³¹Si in the d5/2–s1/2–d3/2 shell model with a surface delta force, spin 5/2

³¹Si is modelled as six protons and nine neutrons outside an inert ¹⁶O core, in the finite basis of the orbits 0d5/2, 1s1/2 and 0d3/2 at ε = 0, 0.9 and 5.1 MeV. They interact only through the surface delta force −4πA δ(Ω₁₂), with all radial integrals set to 1 and A = 0.7 MeV for pairs of isospin 0 and 1 MeV for isospin 1. Bound E, the lowest of the 4,093 levels with spin I = 5/2.

Bounds are rounded outwards (lower ones down, upper ones up). Gaps come from the printed numbers, and each set of other percentages is rounded to sum to 100%, counting any unlisted rest.

Diagonal elements of the interaction V, in MeV:
d5/2–d5/2, J = 0…5: −3.00, −1.14, −0.69, −0.64, −0.29, −1.00
d5/2–s1/2, J = 2, 3: −0.56, −1.40 (T = 0) and −1.20, 0 (T = 1)
d5/2–d3/2, J = 1…4: −2.52, −1.00, −0.52, −1.00 (T = 0) and 0, −0.34, 0, −1.14 (T = 1)
s1/2–s1/2, J = 0, 1: −1.00, −0.70
s1/2–d3/2, J = 1, 2: −1.40, −0.84 (T = 0) and 0, −0.80 (T = 1)
d3/2–d3/2, J = 0…3: −2.00, −0.84, −0.40, −0.84
Between J = 0 pairs in d5/2, s1/2, d3/2, V ≈ [−3.00, −1.73, −2.45; −1.73, −1.00, −1.41; −2.45, −1.41, −2.00].

Average over all determinants of protons (d5/2)⁶, neutrons (d5/2)⁶ (s1/2)² (d3/2)¹. Pair counts times means of the unrounded V, isospin 0 then 1, are 21·(−0.900) + 45·(−0.600) for d5/2–d5/2, 6·(−1.050) + 18·(−0.500) for d5/2–s1/2, 3·(−1.050) + 9·(−0.500) for d5/2–d3/2, 1·(−1.000) for s1/2–s1/2 and 2·(−0.500) for s1/2–d3/2. With Σε = 6.9, this centroid, taken without regard to spin, is −63.95.

H is the sum over 105 pairs of V + (ε₁ + ε₂)/14, whose lowest eigenvalues, with their (J, T), are at least −5.754 (0, 1), −3.945 (1, 0), −3.202 (2, 1) and −2.309 (3, 0). So E ≥ 105·(−5.754) ≥ −604.17. By Sasaki's bound one pair state holds at most (15 − 1)/2 = 7 pairs, so filling the multiplets gives E ≥ 21·(−5.754) + 21·(−3.945) + 63·(−3.202) ≥ −405.41.

Minimizing ⟨H⟩ over two-body density matrices that obey necessary conditions gives a lower bound. Coupled to good angular momentum, the matrix has 63 entries, with ⟨I²⟩ = 35/4 (which fixes the spin only on average) and ⟨T²⟩ ≥ 15/4. D, Q and G require ⟨O†O⟩ ≥ 0 for O = aa, a†a† and a†a, and T1 and T2 require ⟨O†O + OO†⟩ ≥ 0 for a†a†a† and a†a†a, in blocks labelled by the rank and isospin of O. Where a row's optimum clearly violates a block not yet imposed, one is named. The last row gives up isospin averaging, to fix exactly Z = 6 valence protons.
conditions | blocks, largest size | E ≥ | gap | violated eigenvalue | time
D | 10, 5 | −382.60 | 6185% | G(1, 0): −12 | 50 ms
DQ | 20, 5 | −160.82 | 1811% | G(1, 0): −2.9 | 50 ms
DG | 22, 8 | −80.57 | 228% | Q(3, 0): −0.18 | 90 ms
DQG | 32, 8 | −79.16 | 200% | T2(1/2, 1/2): −0.19 | 90 ms
+T1 | 45, 22 | −78.57 | 188% | T2(3/2, 1/2): −0.14 | 0.2 s
+T2 | 60, 66 | −75.08 | 120% | – | 0.9 s
+sharp Z | 64, 130 | −72.59 | 70% | – | 15 s
From above, diagonalization (18,411 states, 3 s) gives −69.02. So −72.59 ≤ E ≤ −69.02 MeV, with the lower bound from the +sharp Z row, whose own certificate isn't printed. Gaps to that upper bound are shares of 5.07 MeV, the trial state's gain below the centroid.

In the trial state, the DQG certificate's squares make up its gap of 10.14 MeV (G 90%, Q 8%, D 2%). Of its 12 G blocks, these matter most. Listed, from unrounded values, are the lowest eigenvalue at the DQ optimum, the MeV lost if the block is dropped, its squares' value in the trial state, and the main transitions in its leading square.
block | eigenvalue | loss | value | transitions
(1, 0) | −2.85 | 15 | 1.03 | 54% d3/2→d5/2, 18% d3/2→d3/2, 10% s1/2→s1/2
(3, 0) | −2.42 | 4.1 | 1.96 | 28% d5/2→d5/2, 27% s1/2→d5/2, 23% d5/2→s1/2
(2, 0) | −2.63 | 3.0 | 1.51 | 37% d3/2→d5/2, 23% d3/2→s1/2, 11% s1/2→d3/2
(1, 1) | −1.20 | 2.8 | 2.19 | 46% d3/2→d5/2, 22% d5/2→d5/2, 13% s1/2→s1/2
(2, 1) | −0.61 | 2.2 | 1.46 | 34% s1/2→d5/2, 27% d3/2→s1/2, 17% d3/2→d5/2
(4, 0) | −1.23 | 0.18 | 0.36 | 74% d3/2→d5/2, 26% d5/2→d3/2
(3, 1) | −0.55 | 0.083 | 0.55 | 32% s1/2→d5/2, 31% d5/2→d5/2, 23% d5/2→s1/2

The orbits' occupations (uncertified), and the number of pairs in the fullest J = 0 isotriplet:
optimum | d5/2 | s1/2 | d3/2 | pairs
DQ | 7.71 | 2.37 | 4.92 | 23.89
DQG | 8.96 | 2.80 | 3.24 | 3.92
+T1 | 8.94 | 2.76 | 3.30 | 3.85
+T2 | 9.80 | 2.97 | 2.23 | 3.03
diagonalization | 10.07 | 2.92 | 2.02 | 2.43

The lowest level of each of these spins, with the same H, has these two lower bounds and upper bound:
I | DQG | +T2, proton number fixed exactly | E ≤
1/2 | −79.83 | −73.59 | −69.58
3/2 | −79.59 | −73.22 | −70.87
5/2 | −79.16 | −72.59 | −69.02
7/2 | −78.55 | −71.67 | −67.95
9/2 | −77.73 | −70.43 | −66.60
11/2 | −76.64 | −68.85 | −65.03
13/2 | −75.25 | −66.86 | −63.01
These figures can't order I = 1/2, 5/2 or 7/2 against I = 3/2. Above the I = 3/2 level, I = 9/2 lies at 0.44 to 6.62, I = 11/2 lies at 2.02 to 8.19 and I = 13/2 lies at 4.01 to 10.21 MeV. A mixture of the I = 3/2 and 13/2 trial states has the same ⟨I²⟩ as I = 5/2 and an energy of at most −69.99, so no further positivity condition could lift that spin's bound above that energy.